Heat-bath dynamics of the Blume–Capel chain

Each site of an infinite chain has a spin +, 0 or −. A configuration's weight has a factor 4 for each bond ++ or −−, 1/4 for each bond +− or −+, 2 for each spin 0 and 2 for each spin +. At rate 1 each site is redrawn given all the others. Bound the generator's gap Δ in equilibrium.

All bounds are rounded outwards (lower ones down, upper ones up). The percentage width comes from the printed bounds.

Minus the generator is H = Σhᵢ, with projectors hᵢ = 1 − (conditional average over site i). In each context, with a dot for that site, the odds of +:0:− are
512:32:1 in +·+
32:8:1 in +·0 0·+
2:2:1 in +·− 0·0 −·+
1:4:8 in 0·− −·0
1:16:128 in −·−

Path coupling gives Δ ≥ κ if a one-site difference between two copies always heals faster, by κ, than it spreads. The difference heals at rate 1, and spreads at the total variation by which it shifts a neighbour's law. When the site beyond is +, 0, −, that is:
difference | either side | worst total
+/0 | 3552/22345, 78/205, 27/65 | 54/65
+/− | 294/545, 375/533, 99/145 | 750/533
0/− | 78/205, 27/65, 504/1885 | 54/65
So κ = 1 − 750/533 = −217/533, which fails.

H² is H plus anticommutators, and only nearby ones can be negative. They obey {hᵢ,hⱼ} ≥ −c(hᵢ + hⱼ), with c the largest canonical correlation below 1 between the two sites, given the rest. The leading cases, one for each nonzero value:
context | joint weights | c²
+··+ | [[1024,64,2], [64,16,2], [2,2,1]] | 0.0678
+··0 | [[512,128,16], [32,32,16], [1,4,8]] | 0.198
+··− | [[512,512,256], [32,128,256], [1,16,128]] | 0.254
0··0 | [[32,8,1], [8,8,4], [1,4,8]] | 0.405
0··− | [[32,32,16], [8,32,64], [1,16,128]] | 0.365
−··− | [[2,2,1], [2,8,16], [1,16,128]] | 0.219
So c ≤ 0.637: H² ≥ (1 − 2c)H has coefficient −0.274 and fails.

The transfer matrix on +, 0, − is [[32,8,1], [8,8,4], [2,8,16]]/4. From 8x³ − 112x² + 399x − 270 = 0 its top eigenvalue is 8.730, with left vector (1, 0.3339, 0.1235) and right (1, 0.3339, 0.2469). Unrounded, these give P(++) = 0.80250, P(+0) = 0.06699, P(+−) = 0.00619, P(0+) = 0.06699, P(00) = 0.02237, P(0−) = 0.00827, P(−+) = 0.00619, P(−0) = 0.00827, P(−−) = 0.01223.

Upper bounds. A test function Σₓe^(ikx)uₓ gives Δ ≤ f/S, its Dirichlet form over its variance, per site. Below, [w] is 1 where the string w occurs and 0 elsewhere. For u = [−] at k = 0, f sums probability × rate × |change|² over one direction of each move that contributes: +(−→+)+ 0.001436 × 512/545 × 1; +(−→+)0 0.001918 × 32/41 × 1; +(−→+)− 0.002837 × 2/5 × 1; +(−→0)+ 0.001436 × 32/545 × 1; +(−→0)0 0.001918 × 8/41 × 1; +(−→0)− 0.002837 × 2/5 × 1; 0(−→+)+ 0.001918 × 32/41 × 1; 0(−→+)0 0.002562 × 2/5 × 1; 0(−→+)− 0.003789 × 1/13 × 1; 0(−→0)+ 0.001918 × 8/41 × 1; 0(−→0)0 0.002562 × 2/5 × 1; 0(−→0)− 0.003789 × 4/13 × 1; −(−→+)+ 0.002837 × 2/5 × 1; −(−→+)0 0.003789 × 1/13 × 1; −(−→+)− 0.005605 × 1/145 × 1; −(−→0)+ 0.002837 × 2/5 × 1; −(−→0)0 0.003789 × 4/13 × 1; −(−→0)− 0.005605 × 16/145 × 1. S is the Fourier sum of the covariances at all distances, and both come from unrounded values. The best few distinct bounds from each length of string, with k the best multiple of π/2 or π/3 for each u:
u | mean | covariance at distance 0, 1, … | k | S | f | Δ ≤
spin | 0.849 | 0.182, 0.0816, 0.0400 | 0 | 0.505 | 0.114 | 0.226
[+] | 0.876 | 0.109, 0.0357, 0.0160 | 0 | 0.244 | 0.0823 | 0.338
[−] | 0.0267 | 0.0260, 0.0115, 0.00564 | 0 | 0.07162 | 0.01534 | 0.215
[+] − [0] | 0.778 | 0.368, 0.0855, 0.0330 | 0 | 0.667 | 0.311 | 0.467
[++] | 0.803 | 0.158, 0.0914, 0.0300 | 0 | 0.4547 | 0.2119 | 0.467
[−−] | 0.0122 | 0.0121, 0.00546, 0.00242 | 0 | 0.0326 | 0.0101 | 0.310
[+++] | 0.735 | 0.195, 0.133, 0.0768 | 0 | 0.710 | 0.395 | 0.557
[−−−] | 0.00560 | 0.00557, 0.00254, 0.00115 | 0 | 0.01495 | 0.006155 | 0.412
Optimizing u on 2, 3, 4, 5 sites (6, 18, 54, 162 parameters, 0.1 s) gives Δ ≤ 0.175, 0.160, 0.155, 0.152 at k = 0.

Lower bounds. Let εₘ be the least nonzero level of m consecutive terms with the worst fixed boundary. Terms more than 1 apart commute, so their products are ≥ 0, and ‖h‖ ≤ 1. Squaring the block and adding its translates, as Knabe did, then gives Δ ≥ (mεₘ − 1)/(m − 1), which no length below makes positive. A semidefinite program also finds a γ for which H² − γH splits into positive m-term pieces and positive distant products, so Δ ≥ γ.
m | largest matrix | εₘ ≥ | that boundary | unknowns in the program | γ | seconds
2 | 9 | 0.3632 | 0…0 | 27 | fails (≈ −0.078) | 0.02
3 | 27 | 0.2160 | 0…− | 324 | 0.0224 | 0.1
4 | 81 | 0.1519 | 0…− | 3159 | 0.0565 | 8
5 | 243 | 0.1166 | −…− | – | not run | 0.2

So 0.0565 ≤ Δ ≤ 0.152, a width of 63% of the upper bound.